5 fermions (3 up, 2 down) with Coulomb and linear forces in 2D

In the 2D continuum (ħ = 1), 5 fermions (3 up, 2 down) have H = Σ pᵢ²/2 + Σ (−1/rᵢⱼ + rᵢⱼ), with 10 pairs. Bound the lowest energy E at zero total momentum.

Final and intermediate bounds are rounded outwards (lower ones down, upper ones up), with their coefficients rounded in the safe direction. Gaps come from the printed numbers.

1. Hall and Post's identity. At zero total momentum Σ pᵢ² = Σ (pᵢ − pⱼ)²/5, so H is 2/5 of a sum over pairs of h = −∇² − 5/(2r) + 5r/2. Total spin at least 1/2 makes at least 3·5·3/8 + 3/8 = 6 of the 10 pairs triplets on average, and those are odd in r. Odd levels lie higher, so that least number is the worst case.

2. A Coulomb envelope. Positive powers of r are convex in 1/r, so they lie above their tangents, and −∇² − g/r ≥ −g²/(2ℓ + 1)² at angular momentum ℓ.
Touching at r = 0.2, h ≥ −∇² + 1 − 2.6/r ≥ 1 − 2.6²/1 = −5.76 for even pairs.
Touching at r = 0.9, h ≥ −∇² + 4.5 − 4.525/r ≥ 4.5 − 4.525²/9 ≥ 2.224 for odd pairs.
So E ≥ 1.6(−5.76) + 2.4·2.224 ≥ −3.88.

3. Local energies. If φu > 0 and Q = r(h − ε)(φu)/φ ≥ 0, then h ≥ ε at that angular momentum, by Barta's inequality. The polynomial u is the series solution of Q = 0, cut off and rounded down.
Even pairs are lowest at ℓ = 0.
ε = −5.40, φ = exp(−3.2r): Q = −ru″ − (1 − 6.4r)u′ + (0.7 − 4.84r + 2.5r²)u.
Then u = 1 + 0.7r gives Q ≥ 0.13r − 0.888r² + 1.75r³ ≥ 0, as 0.888² ≤ 4·0.13·1.75.
ε = −5.321, φ = exp(−3.7r): Q = −ru″ − (1 − 7.4r)u′ + (1.2 − 8.369r + 2.5r²)u.
Then u = 1 + 1.2r + 0.487r² gives Q ≥ 0.003r + 0.2492r² − 1.076r³ + 1.217r⁴ ≥ 0, as 1.076² ≤ 4·0.2492·1.217.
Odd pairs are lowest at ℓ = 1.
ε = 2.4, φ = r·exp(−2.1r): Q = −ru″ − (3 − 4.2r)u′ + (3.8 − 6.81r + 2.5r²)u.
Then u = 1 + 1.2r gives Q ≥ 0.2 + 2.79r − 5.68r² + 3r³ ≥ 0, as 5.68² ≤ 4·2.79·3.
ε = 2.71, φ = r·exp(−2.6r): Q = −ru″ − (3 − 5.2r)u′ + (5.3 − 9.47r + 2.5r²)u.
Then u = 1 + 1.766r + 1.134r² gives Q ≥ 0.002 + 0.001r + 3.5797r² − 6.3240r³ + 2.835r⁴ ≥ 0, as 6.3240² ≤ 4·3.5797·2.835.
ε = 2.80, φ = r·exp(−3r): Q = −ru″ − (3 − 6r)u′ + (6.5 − 11.8r + 2.5r²)u.
Then u = 1 + 2.166r + 1.909r² + 0.8171r³ gives Q ≥ 0.002 + 0.003r + 0.0012r² + 2.9077r³ − 4.8693r⁴ + 2.0427r⁵ ≥ 0, as 4.8693² ≤ 4·2.9077·2.0427.
The first polynomials give E ≥ 1.6(−5.40) + 2.4·2.4 = −2.88, and the last E ≥ 1.6(−5.321) + 2.4·2.80 ≥ −1.80.

4. A trial state. Fill the unit oscillator's orbitals, labelled by right and left circular quanta: (0,0) (1,0) (0,1) for spin up; (0,0) (1,0) for spin down. The pair distribution follows from the form factors ⟨a|e^(ik·r)|b⟩, quoted without e^(−x/2), where x = k²/2. Each mode contributes the Laguerre polynomial Lₙ(y) on the diagonal, and the squared modulus (m!/n!)y^(n−m)[Lₘ^(n−m)(y)]² between m < n quanta, with y = x/2. The squared form factors between different orbitals are x/2 for (0,0)(1,0), (0,0)(0,1); x²/4 for (1,0)(0,1).
The diagonal form factors sum to 5 − 3x/2, whose square is 25 − 15x + 9x²/4.
Exchange removes the sum of all squared moduli, 3 + x² (spin up) and 2 + x²/4 (spin down).
Halving the rest, Σ⟨e^(ik·rᵢⱼ)⟩ = (10 − 15x/2 + x²/2)e^(−x). By Fourier transformation, xʲe^(−x) adds to ⟨rˢ⟩ the Gaussian's value times (−s/2)(1 − s/2)…(j − 1 − s/2).
In Σ⟨1/rᵢⱼ⟩ the powers of x count as 1, 1/2, 3/4 times √(π/2), which gives (10 − 15/4 + 3/8)·√(π/2) ≥ 8.3032.
In Σ⟨rᵢⱼ⟩ the powers of x count as 1, −1/2, −1/4 times √(π/2), which gives (10 + 15/4 − 1/8)·√(π/2) ≤ 17.077.
No particle can lose a quantum, so the centre of mass is in its ground state, and the relative motion has the oscillator energy 3 + 4 = 7, half of it kinetic.

5. The upper bound. Stretching that state by t gives ⟨H⟩ ≤ 7/(2t²) − 8.3032/t + 17.077t. At t = 0.53, E ≤ 5.85.

Result: −1.80 ≤ E ≤ 5.85. Relative to the trial state's kinetic energy, (7/2)/0.53² ≈ 12.5, the gaps are 77.8% (Coulomb envelope), 69.8% (first polynomial) and 61.2% (last polynomial). The pair's numerical solution, which guided each ε, would give −1.57 (uncertified).

Second case. 5 fermions (3 up, 2 down) have H = Σ pᵢ²/2 + Σ (−1/rᵢⱼ + 2rᵢⱼ), with 10 pairs.

1. Hall and Post's identity. At zero total momentum Σ pᵢ² = Σ (pᵢ − pⱼ)²/5, so H is 2/5 of a sum over pairs of h = −∇² − 5/(2r) + 5r. Total spin at least 1/2 makes at least 3·5·3/8 + 3/8 = 6 of the 10 pairs triplets on average, and those are odd in r.

2. A Coulomb envelope.
Touching at r = 0.2, h ≥ −∇² + 2 − 2.7/r ≥ 2 − 2.7²/1 = −5.29 for even pairs.
Touching at r = 0.8, h ≥ −∇² + 8 − 5.7/r ≥ 8 − 5.7²/9 = 4.39 for odd pairs.
So E ≥ 1.6(−5.29) + 2.4·4.39 ≥ 2.07.

3. Local energies.
Even pairs are lowest at ℓ = 0.
ε = −4.62, φ = exp(−3.5r): Q = −ru″ − (1 − 7r)u′ + (1 − 7.63r + 5r²)u.
Then u = 1 + r gives Q ≥ 0.37r − 2.63r² + 5r³ ≥ 0, as 2.63² ≤ 4·0.37·5.
ε = −4.47, φ = exp(−4.2r): Q = −ru″ − (1 − 8.4r)u′ + (1.7 − 13.17r + 5r²)u.
Then u = 1 + 1.7r + r² gives Q ≥ 1.11r² − 4.67r³ + 5r⁴ ≥ 0, as 4.67² ≤ 4·1.11·5.
Odd pairs are lowest at ℓ = 1.
ε = 4.8, φ = r·exp(−2.4r): Q = −ru″ − (3 − 4.8r)u′ + (4.7 − 10.56r + 5r²)u.
Then u = 1 + 1.56r gives Q ≥ 0.02 + 4.26r − 11.48r² + 7.8r³ ≥ 0, as 11.48² ≤ 4·4.26·7.8.
ε = 5.0, φ = r·exp(−3.3r): Q = −ru″ − (3 − 6.6r)u′ + (7.4 − 15.89r + 5r²)u.
Then u = 1 + 2.4r + 2.2r² gives Q ≥ 0.2 + 0.11r + 12.1r² − 23.0r³ + 11r⁴ ≥ 0, as 23.0² ≤ 4·12.1·11.
ε = 5.29, φ = r·exp(−3.7r): Q = −ru″ − (3 − 7.4r)u′ + (8.6 − 18.98r + 5r²)u.
Then u = 1 + 2.866r + 3.359r² + 1.946r³ gives Q ≥ 0.002 + 0.004r + 0.01392r² + 10.512r³ − 20.141r⁴ + 9.73r⁵ ≥ 0, as 20.141² ≤ 4·10.512·9.73.
The first polynomials give E ≥ 1.6(−4.62) + 2.4·4.8 ≥ 4.12, and the last E ≥ 1.6(−4.47) + 2.4·5.29 ≥ 5.54.

4. A trial state. As in the last case.

5. The upper bound. Stretching that state by t gives ⟨H⟩ ≤ 7/(2t²) − 8.3032/t + 34.154t. At t = 0.46, E ≤ 14.21.

Result: 5.54 ≤ E ≤ 14.21. Relative to the trial state's kinetic energy, (7/2)/0.46² ≈ 16.5, the gaps are 73.6% (Coulomb envelope), 61.2% (first polynomial) and 52.5% (last polynomial). The pair's numerical solution would give 6.00 (uncertified).